Exactly solvable pieces for the SU(4) Heisenberg model on the kagome lattice with bonds across the hexagons, J = (1, 1/2)

SU(4) spins, each with four colours, sit on the infinite kagome lattice with bonds across the hexagons. Its 2D cell has three sites (A1 to A3), and A2(0,1) is A2 shifted by (0,1) cells. Each cell's nine bonds form two symmetry classes:
class 1, J₁ = 1: A1–A2, A1–A2(0,1), A1–A3, A1–A3(−1,1), A2–A3, A2–A3(−1,0) (making a connected net)
class 2, J₂ = 1/2: A1–A1(1,0), A2–A2(1,−1), A3–A3(0,1) (diameters of the hexagons, making chains)
H = Σ J Pᵢⱼ counts each bond once, and Pᵢⱼ swaps two sites' colours. Bound the ground-state energy per site, e.

Decimal bounds are rounded outwards (lower ones down, upper ones up). Gaps and percentages come from the printed numbers.

Let pₖ be the mean of ⟨P⟩ over class k. The classes have 2 and 1 bonds per site, so e = 2p₁ + (1/2)p₂. An operator inequality on a small piece, averaged over its symmetry copies, constrains p₁ and p₂ in any state. Minimizing e under such constraints gives a lower bound. A piece's sites are numbered as listed. The sum C of all swaps within a set equals Σ (column − row) over the boxes of its Young diagram, which has at most four rows, and subsets' diagrams combine by the Littlewood–Richardson rule. Diagrams are given by row lengths, in the order of the C terms.

Single bonds allow −1 ≤ p₁, p₂ ≤ 1, so e ≥ −5/2, with the optimum p = (−1, −1).

Stars.
(a) On the four-arm star {A1, A2, A3, A2(0,1), A3(−1,1)}, P₁₂+P₁₃+P₁₄+P₁₅ = C(1…5) − C(2…5) has minimum −3, at [2,1³] [2,1,1] (C = −5, −2), and next −2, for example at [2,2,1] [2,2] (C = −2, 0). Its four bonds of class 1 give 4p₁ ≥ −3, which the last optimum's −4 violates.
(b) On the six-arm star {A1, A2, A3, A1(1,0), A1(−1,0), A2(0,1), A3(−1,1)}, P₁₂+P₁₃+P₁₄+P₁₅+P₁₆+P₁₇ = C(1…7) − C(2…7) has minimum −3, at [2³,1] [2³] (C = −6, −3), [3,2,1,1] [3,2,1] (C = −3, 0) and [4,1³] [4,1,1] (C = 0, 3), and next −2. Its bonds 1–2, 1–3, 1–6, 1–7 (class 1) and 1–4, 1–5 (class 2) give 4p₁ + 2p₂ ≥ −3, which the last optimum's −6 violates.
By (a) and (b), e = (1/4)(4p₁) + (1/4)(4p₁ + 2p₂) ≥ −3/4 − 3/4 = −3/2, now at p = (−3/4, 0).

Simplices gain nothing, as p = (−3/4, 0) still satisfies the one inequality kept for these pieces: 3p₁ ≥ −3, from equal weights on the triangle {A1, A2, A3}.

Complete multipartite pieces.
(c) On the complete bipartite graph of 3 + 3 sites {A1, A2(1,0), A3(0,1), A3, A1(1,0), A2(0,1)}, P₁₄+P₁₅+P₁₆+P₂₄+P₂₅+P₂₆+P₃₄+P₃₅+P₃₆ = C(1…6) − C(4…6) − C(1…3) has minimum −5, at [2,2,1,1] [2,1] [2,1] (C = −5, 0, 0), and next −3, for example at [3,1³] [3] [1³] (C = −3, 3, −3). Its bonds 1–4, 1–6, 2–4, 2–5, 3–5, 3–6 (class 1) and 1–5, 2–6, 3–4 (class 2) give 6p₁ + 3p₂ ≥ −5, which the last optimum's −9/2 satisfies.
They gain nothing, as p = (−3/4, 0) still satisfies all 3 inequalities kept for these pieces. The others are 2p₁ + 2p₂ ≥ −4, from equal weights on the square {A1, A2(1,0), A1(1,0), A2(0,1)} (opposite corners first); and 3p₁ + p₂ ≥ −4, from equal weights on the square {A1, A2(1,0), A3, A1(1,0)} (opposite corners first).

Pieces with weighted inner bonds gain nothing, as p = (−3/4, 0) still satisfies all 6 inequalities kept for these pieces, which aren't listed here.

Trial states give upper bounds.
A group of n sites, antisymmetrized in n colours, has P = −1 inside. Between groups of n and m sites with s colours in common, ⟨P⟩ = s/(nm).
Colour {A1, A2(0,1), A3(−1,1)} with 1,2,3, {A2, A1(0,−1), A3(−1,0)} with 1,2,4 and {A3, A2(1,0), A1(1,−1)} with 2,3,4, and repeat by (1,1) and (1,−2). Then p₁ = (9 × (−1) + 9 × 2/9)/18 = −7/18 and p₂ = 2/9, so e ≤ −2/3 < −0.6666.
Colour {A1, A2, A3, A2(1,0)} with 1,2,3,4, {A1(0,1), A2(0,1), A3(0,1), A3(−1,2)} with 1,2,3,4 and {A1(1,0), A1(1,1), A2(1,1), A3(1,1)} with 1,2,3,4, and repeat by (2,0) and (0,2). Then p₁ = (12 × (−1) + 12 × 1/4)/24 = −3/8 and p₂ = 1/4, so e ≤ −5/8 = −0.625.
Random colours have e = 5/8, and the first state gains 31/24 on that.

Each row keeps the pieces above it, except in the last column. Gaps run from the exact fractions above to the −2/3 of the first state, relative to that gain.
pieces added | inequalities kept for these pieces (the strongest for each left side) | e ≥ | gap | e ≥ from these and single bonds
single bonds | 4 | −2.5000 | 142% | −2.5000
stars | 6 | −1.5000 | 65% | −1.5000
simplices | 1 | −1.5000 | 65% | −2.5000
complete multipartite pieces | 3 | −1.5000 | 65% | −1.8334
pieces with weighted inner bonds | 6 | −1.5000 | 65% | −2.5000
The last column also rests on:
  for complete multipartite pieces, e = p₁ + (1/6)(6p₁ + 3p₂) ≥ −1 − 5/6 = −11/6
Of the inequalities kept in all rows together, ten aren't printed above, as no bound in the table needs them.

So −1.5000 ≤ e ≤ −0.6666. The first state leaves slack 13/9 in (a) and 17/9 in (b). Multiplied by 1/4 and 1/4, that is 43% and 57% of the gap of 5/6. With e ≤ −2/3, single bonds and the lettered inequalities force −0.750 ≤ p₁ ≤ −0.083. Separable pairs have p₁ ≥ 0, so there are entangled bonds in class 1.

Varying J₂ alone needs no new inequality. The bound is then a broken line:
J₂ | optimal p | e ≥
0 to 1 | (−3/4, 0) | −3/2
1 to 2 | (−1/4, −1) | −1/2 − J₂